The best order of 7 unequal ions in a linear harmonic trap

7 classical particles move on the x axis: 3 of kind A (charge q = 3, trap energy 1.5x²), 2 of kind B (charge q = 4, trap energy 2x²) and 2 of kind C (charge q = 9, trap energy 4.5x²). A pair at distance r adds qq′/r. Find the order in the ground state, and enclose its energy E₀.

Bounds, including the cost of other orders, are rounded outwards (lower ones down, upper ones up), and the closest rival's energy down and its slack up. Percentages come from the printed bounds.

Clusters first. Write each trap energy as kx²/2. The k total 35, so Lagrange's identity bounds the trap energy below by Σ_pairs kk′r²/70, and each pair can be minimized alone.
pair | number | energy | best r | minimum
AA | 3 | (9/70)r² + 9/r | 3.271 | 4.1271
AB | 6 | (6/35)r² + 12/r | 3.271 | 5.5028
AC | 6 | (27/70)r² + 27/r | 3.271 | 12.3813
BB | 1 | (8/35)r² + 16/r | 3.271 | 7.3371
BC | 4 | (18/35)r² + 36/r | 3.271 | 16.5084
CC | 1 | (81/70)r² + 81/r | 3.271 | 37.1439
So E₀ ≥ 230.20. The sum of a triple's three such pair energies has the minimum (certified as below) AAA 13.814 (×1), ABA 16.750 (×6), ACA 30.968 (×6), ABB 20.371 (×3), ACB 37.062 (×12), ACC 67.055 (×3), BCB 43.783 (×2), BCC 76.788 (×2). Each pair lies in 5 triples, and dividing the total by 5 gives E₀ ≥ 249.65. The 35 clusters of 4, divided by 10, give 266.58. The 21 clusters of 5, divided by 10, give 280.43.

In a fixed order each pair energy is convex in x′ − x, so it lies above its tangent at trial positions, a constant force qq′/r². The particles then decouple. With G the net force on one from the others, minimizing kx²/2 − Gx gives E ≥ E_trial − Σ (kx − G)²/(2k) for that whole order. Take AABCCBA at −4.25, −3.12, −2.04, −0.57, 1.28, 2.86, 4.14. For each later particle, a row gives the distance, the pair energy and the force on that particle.
A₁ | 1.13, 7.9646, 7.048 | 2.21, 5.42986, 2.457 | 3.68, 7.33696, 1.994 | 5.53, 4.88246, 0.883 | 7.11, 1.68776, 0.237 | 8.39, 1.07271, 0.128
A₂ | 1.08, 11.11111, 10.288 | 2.55, 10.58824, 4.152 | 4.4, 6.13636, 1.395 | 5.98, 2.00669, 0.336 | 7.26, 1.23967, 0.171
B₃ | 1.47, 24.4898, 16.66 | 3.32, 10.84337, 3.266 | 4.9, 3.26531, 0.666 | 6.18, 1.94175, 0.314
C₄ | 1.85, 43.78378, 23.667 | 3.43, 10.49563, 3.06 | 4.71, 5.73248, 1.217
C₅ | 1.58, 22.78481, 14.421 | 2.86, 9.44056, 3.301
B₆ | 1.28, 9.375, 7.324
particle | G | kx | slack
A₁ | −12.747 | −12.75 | 1.5×10⁻⁶
A₂ | −9.294 | −9.36 | 0.00073
B₃ | −8.161 | −8.16 | 1.3×10⁻⁷
C₄ | −5.138 | −5.13 | 3.6×10⁻⁶
C₅ | 11.489 | 11.52 | 5.3×10⁻⁵
B₆ | 11.396 | 11.44 | 0.00024
A₇ | 12.455 | 12.42 | 0.00020
The rows' pair energies sum to 28.37435 + 31.08207 + 40.54023 + 60.01189 + 32.22537 + 9.375, and the trap adds 100.92200. The minimum for AABCCBA is therefore in [302.5296, 302.5310].

trial for AABCCBA | lower | upper | gap/E₀
equal spacing 1.4 from −4.4, matched to the equilibrium | 244 | 311 | 22%
equilibrium rounded to 0.1 | 300.4 | 302.8 | 0.79%
equilibrium rounded to 0.01 | 302.5296 | 302.5310 | 0.00046%
equilibrium rounded to 0.001 | 302.530690 | 302.530749 | 2.0×10⁻⁵%
Measured from the final upper bound, the cluster bounds leave 24%, 17%, 12% and 7.3%.

The closest rival, AACCBBA, taken at −4.16, −2.99, −1.5, 0.35, 1.81, 2.97, 4.22, has the unbalanced forces 0.061, −0.069, −0.102, 0.329, −0.165, −0.049, 0.015, so it can't go below its energy less its slack, 302.695 − 0.012 = 302.683. Certifying all 108 orders (up to reflection) at their equilibria, in interval arithmetic, took 0.1 s. The table has the lowest 14 and the highest two.
rank | order | spacings | E, at least
1 | AABCCBA | 1.13, 1.08, 1.47, 1.85, 1.58, 1.28 | 302.530741
2 | AACCBBA | 1.17, 1.49, 1.85, 1.45, 1.16, 1.25 | 302.694
3 | ABACCBA | 1.25, 1.06, 1.35, 1.85, 1.58, 1.28 | 302.753
4 | AABCCAB | 1.13, 1.08, 1.47, 1.85, 1.45, 1.22 | 303.065
5 | AAACCBB | 1.13, 0.98, 1.37, 1.84, 1.54, 1.33 | 303.128
6 | AACBCBA | 1.16, 1.48, 1.43, 1.43, 1.57, 1.28 | 303.144
7 | ABCACBA | 1.28, 1.56, 1.32, 1.32, 1.56, 1.28 | 303.209
8 | ABACCAB | 1.25, 1.06, 1.35, 1.84, 1.45, 1.22 | 303.288
9 | AACCBAB | 1.17, 1.49, 1.85, 1.45, 1.05, 1.18 | 303.334
10 | ABCCAAB | 1.28, 1.58, 1.84, 1.34, 0.95, 1.18 | 303.415
11 | AACCABB | 1.17, 1.49, 1.85, 1.33, 1.03, 1.30 | 303.521
12 | AACBCAB | 1.16, 1.48, 1.43, 1.43, 1.44, 1.21 | 303.68
13 | AACACBB | 1.16, 1.48, 1.33, 1.32, 1.53, 1.33 | 303.73
14 | ABCACAB | 1.28, 1.56, 1.32, 1.32, 1.44, 1.21 | 303.75
107 | CAAABBC | 1.36, 0.84, 0.80, 0.88, 1.02, 1.50 | 316.74
108 | CBAAABC | 1.49, 0.92, 0.80, 0.80, 0.92, 1.49 | 317.06
The first equilibrium's energy is at most 302.530742. So 302.530741 ≤ E₀ ≤ 302.530742, and the ground state is AABCCBA. Any inequivalent order costs at least 0.16 more, about 0.053% of E₀.